A Lovász matrix for six Pauli strings on four qubits

Each site has a spin ½ with Pauli matrices X, Y, Z, and a string is a product of these. Enclose the lowest eigenvalue E₀ of
  (a) H = Y₂ + Y₄ − X₁Y₄ − X₂Y₄ + Y₃Z₄ − Z₁X₂Y₃
  (b) H = −2Y₂ − 2Y₄ + X₁Y₄ − X₂Y₄ − 2Y₃Z₄ − 2Z₁X₂Y₃
  (c) H = 4Y₂ − 2Y₄ − 3X₁Y₄ + X₂Y₄ + 2Y₃Z₄ − 2Z₁X₂Y₃

Bounds are rounded outwards (lower ones down, upper ones up). Percentages come from the rounded numbers as printed.

(a) These terms anticommute:
  Y₂ with X₂Y₄, Z₁X₂Y₃
  Y₄ with Y₃Z₄
  X₁Y₄ with Y₃Z₄, Z₁X₂Y₃
  X₂Y₄ with Y₃Z₄
On any set of mutually anticommuting strings P, Σ⟨P⟩² ≤ 1, because the operator Σ⟨P⟩P has the mean Σ⟨P⟩² and squares to that same number. These inequalities can be added with weights. The weighted sets
  1 × {Y₄, Y₃Z₄}
  1 × {X₁Y₄, Z₁X₂Y₃}
  1 × {Y₂, X₂Y₄}
add up to ⟨Y₂⟩² + ⟨Y₄⟩² + ⟨X₁Y₄⟩² + ⟨X₂Y₄⟩² + ⟨Y₃Z₄⟩² + ⟨Z₁X₂Y₃⟩² ≤ 3. By Cauchy–Schwarz, with each squared coupling divided by its coefficient in that sum,
  ⟨H⟩² ≤ 3·(1 + 1 + 1 + 1 + 1 + 1) = 18,
so E₀ ≥ −3√2 ≥ −4.2427.

The strings X₁Y₄, Y₃Z₄, X₂Y₄, Y₂, Z₁X₂Y₃ form an odd cycle in which only neighbours anticommute, so such sets need not be optimal. Write H = Σ hₖPₖ, in the order of H's terms. For a real symmetric N ⪰ 0, the operator Σ NₖₗPₖPₗ is a sum of squares, and the entries of anticommuting pairs drop out of it. With Nₖₗ = −4hₖhₗ for commuting pairs, take N =
  [7, −4, 4, −5, −4, 0]
  [−4, 11, 4, 4, 5, 4]
  [4, 4, 8, −4, 1, 5]
  [−5, 4, −4, 8, 1, −4]
  [−4, 5, 1, 1, 5, 4]
  [0, 4, 5, −4, 4, 7]
It is positive semidefinite, since
  xᵀNx = (1/7)(7x₁ − 4x₂ + 4x₃ − 5x₄ − 4x₅)² + (1/7)(4x₂ + 5x₃ − 4x₄ + 4x₅ + 7x₆)² + (3/7)(x₂ + x₃ + x₄ + x₅)² + (3/2)(2x₂ + x₃ + x₄)² + (3/14)(x₃ − x₄)².
All cross terms cancel in 4H² + Σ NₖₗPₖPₗ = 4·6 + 46. So H² ≤ 35/2 and E₀ ≥ −√70/2 ≥ −4.1834.

For an upper bound, take these blocks side by side (unnormalized, with Z = 1 on ↑):
  6|↑↑↑⟩ − 6i|↑↑↓⟩ + (−5 − 3i)|↑↓↑⟩ + (−3 + 5i)|↑↓↓⟩ + (−3 + i)|↓↑↑⟩ + (1 + 3i)|↓↑↓⟩ + (2 + 2i)|↓↓↑⟩ + (2 − 2i)|↓↓↓⟩ on sites 1, 2 and 3, with ⟨X₁⟩ = ⟨X₂⟩ = −17/22, ⟨Y₂⟩ = −13/22, ⟨Y₃⟩ = −1, ⟨Z₁X₂Y₃⟩ = 13/22
  3|↑⟩ − 2i|↓⟩ on site 4, with ⟨Y₄⟩ = −12/13, ⟨Z₄⟩ = 5/13
A term's mean is the product of its parts' means in the blocks. This gives ⟨H⟩ = −13/22 − 12/13 − (−17/22)·(−12/13) − (−17/22)·(−12/13) + (−1)·(5/13) − 13/22 = −560/143 ≤ −3.9160.

Hence −4.1834 ≤ E₀ ≤ −3.9160, a gap of 6.8% of the trial energy's depth below the spectrum's mean (at 0). Numerically (uncertified) E₀ ≈ −3.9349, so the lower bound has 93% of the slack.

(b) The weighted sets
  1 × {Y₂, Z₁X₂Y₃}
  2 × {Y₄, Y₃Z₄}
  1 × {X₁Y₄, Z₁X₂Y₃}
  1 × {Y₂, X₂Y₄}
add up to 2⟨Y₂⟩² + 2⟨Y₄⟩² + ⟨X₁Y₄⟩² + ⟨X₂Y₄⟩² + 2⟨Y₃Z₄⟩² + 2⟨Z₁X₂Y₃⟩² ≤ 5. By Cauchy–Schwarz,
  ⟨H⟩² ≤ 5·(4/2 + 4/2 + 1 + 1 + 4/2 + 4/2) = 50,
so E₀ ≥ −5√2 ≥ −7.0711.

With Nₖₗ = −hₖhₗ for commuting pairs, take N =
  [6, −4, 2, 2, −4, 2]
  [−4, 8, 2, −2, 4, −4]
  [2, 2, 3, 1, 0, −2]
  [2, −2, 1, 3, 0, −2]
  [−4, 4, 0, 0, 4, −4]
  [2, −4, −2, −2, −4, 6]
It is positive semidefinite, since
  xᵀNx = 4(−x₁ + x₂ + x₅ − x₆)² + (2x₂ + x₃ − x₄)² + 2(x₁ + x₃ + x₄ − x₆)².
All cross terms cancel in H² + Σ NₖₗPₖPₗ = 18 + 30. So H² ≤ 48 and E₀ ≥ −4√3 ≥ −6.9283.

For an upper bound, take these blocks side by side:
  5|↑↑↑⟩ + 5i|↑↑↓⟩ + (4 + 3i)|↑↓↑⟩ + (−3 + 4i)|↑↓↓⟩ + (−2 + i)|↓↑↑⟩ + (−1 − 2i)|↓↑↓⟩ + (−1 − 2i)|↓↓↑⟩ + (2 − i)|↓↓↓⟩ on sites 1, 2 and 3, with ⟨X₁⟩ = −2/3, ⟨X₂⟩ = ⟨Y₂⟩ = ⟨Z₁X₂Y₃⟩ = 2/3, ⟨Y₃⟩ = 1
  5|↑⟩ + 3i|↓⟩ on site 4, with ⟨Y₄⟩ = 15/17, ⟨Z₄⟩ = 8/17
This gives ⟨H⟩ = −2·(2/3) − 2·(15/17) + (−2/3)·(15/17) − (2/3)·(15/17) − 2·(8/17) − 2·(2/3) = −334/51 ≤ −6.5490.

Hence −6.9283 ≤ E₀ ≤ −6.5490, a gap of 5.8% of the trial energy's depth below the spectrum's mean (at 0). Numerically E₀ ≈ −6.5773, so the lower bound has 93% of the slack.

(c) The weighted sets
  4 × {Y₂, Z₁X₂Y₃}
  4 × {Y₄, Y₃Z₄}
  3 × {X₁Y₄, Z₁X₂Y₃}
  3 × {X₁Y₄, Y₃Z₄}
  4 × {Y₂, X₂Y₄}
add up to 8⟨Y₂⟩² + 4⟨Y₄⟩² + 6⟨X₁Y₄⟩² + 4⟨X₂Y₄⟩² + 7⟨Y₃Z₄⟩² + 7⟨Z₁X₂Y₃⟩² ≤ 18. By Cauchy–Schwarz,
  ⟨H⟩² ≤ 18·(16/8 + 4/4 + 9/6 + 1/4 + 4/7 + 4/7) = 1485/14,
so E₀ ≥ −10.2991.

With Nₖₗ = −3hₖhₗ for commuting pairs, take N =
  [60, 24, 36, 13, −24, −10]
  [24, 43, −18, 6, −15, −12]
  [36, −18, 54, 9, −8, 4]
  [13, 6, 9, 10, 0, 6]
  [−24, −15, −8, 0, 15, 12]
  [−10, −12, 4, 6, 12, 14]
It is positive semidefinite, since
  xᵀNx = (1/10)(13x₁ + 6x₂ + 9x₃ + 10x₄ + 6x₆)² + (1/15)(−24x₁ − 15x₂ − 8x₃ + 15x₅ + 12x₆)² + (1/20)(7x₁ − 18x₂ + 25x₃ + 4x₆)² + (1/36)(9x₁ − 6x₂ + 11x₃)² + (1/405)(54x₂ − 53x₃)² + (7/81)x₃².
All cross terms cancel in 3H² + Σ NₖₗPₖPₗ = 3·38 + 196. So H² ≤ 310/3 and E₀ ≥ −10.1654.

For an upper bound, take these blocks side by side:
  7|↑↑↑⟩ + 5i|↑↑↓⟩ + (−3 − 6i)|↑↓↑⟩ + (4 − 2i)|↑↓↓⟩ + (6 − 2i)|↓↑↑⟩ + (1 + 4i)|↓↑↓⟩ + (−1 − 6i)|↓↓↑⟩ + (4 − i)|↓↓↓⟩ on sites 1, 2 and 4, with ⟨Y₂⟩ = −117/125, ⟨Y₄⟩ = 116/125, ⟨Z₄⟩ = 46/125, ⟨X₁Y₄⟩ = 111/125, ⟨Z₁X₂⟩ = −37/125, ⟨X₂Y₄⟩ = −1/5
  |↑⟩ − i|↓⟩ on site 3, with ⟨Y₃⟩ = −1
This gives ⟨H⟩ = 4·(−117/125) − 2·(116/125) − 3·(111/125) − 1/5 + 2·(−1)·(46/125) − 2·(−37/125)·(−1) = −9.792.

Hence −10.1654 ≤ E₀ ≤ −9.792, a gap of 3.8% of the trial energy's depth below the spectrum's mean (at 0). Numerically E₀ ≈ −9.8104, so the lower bound has 95% of the slack.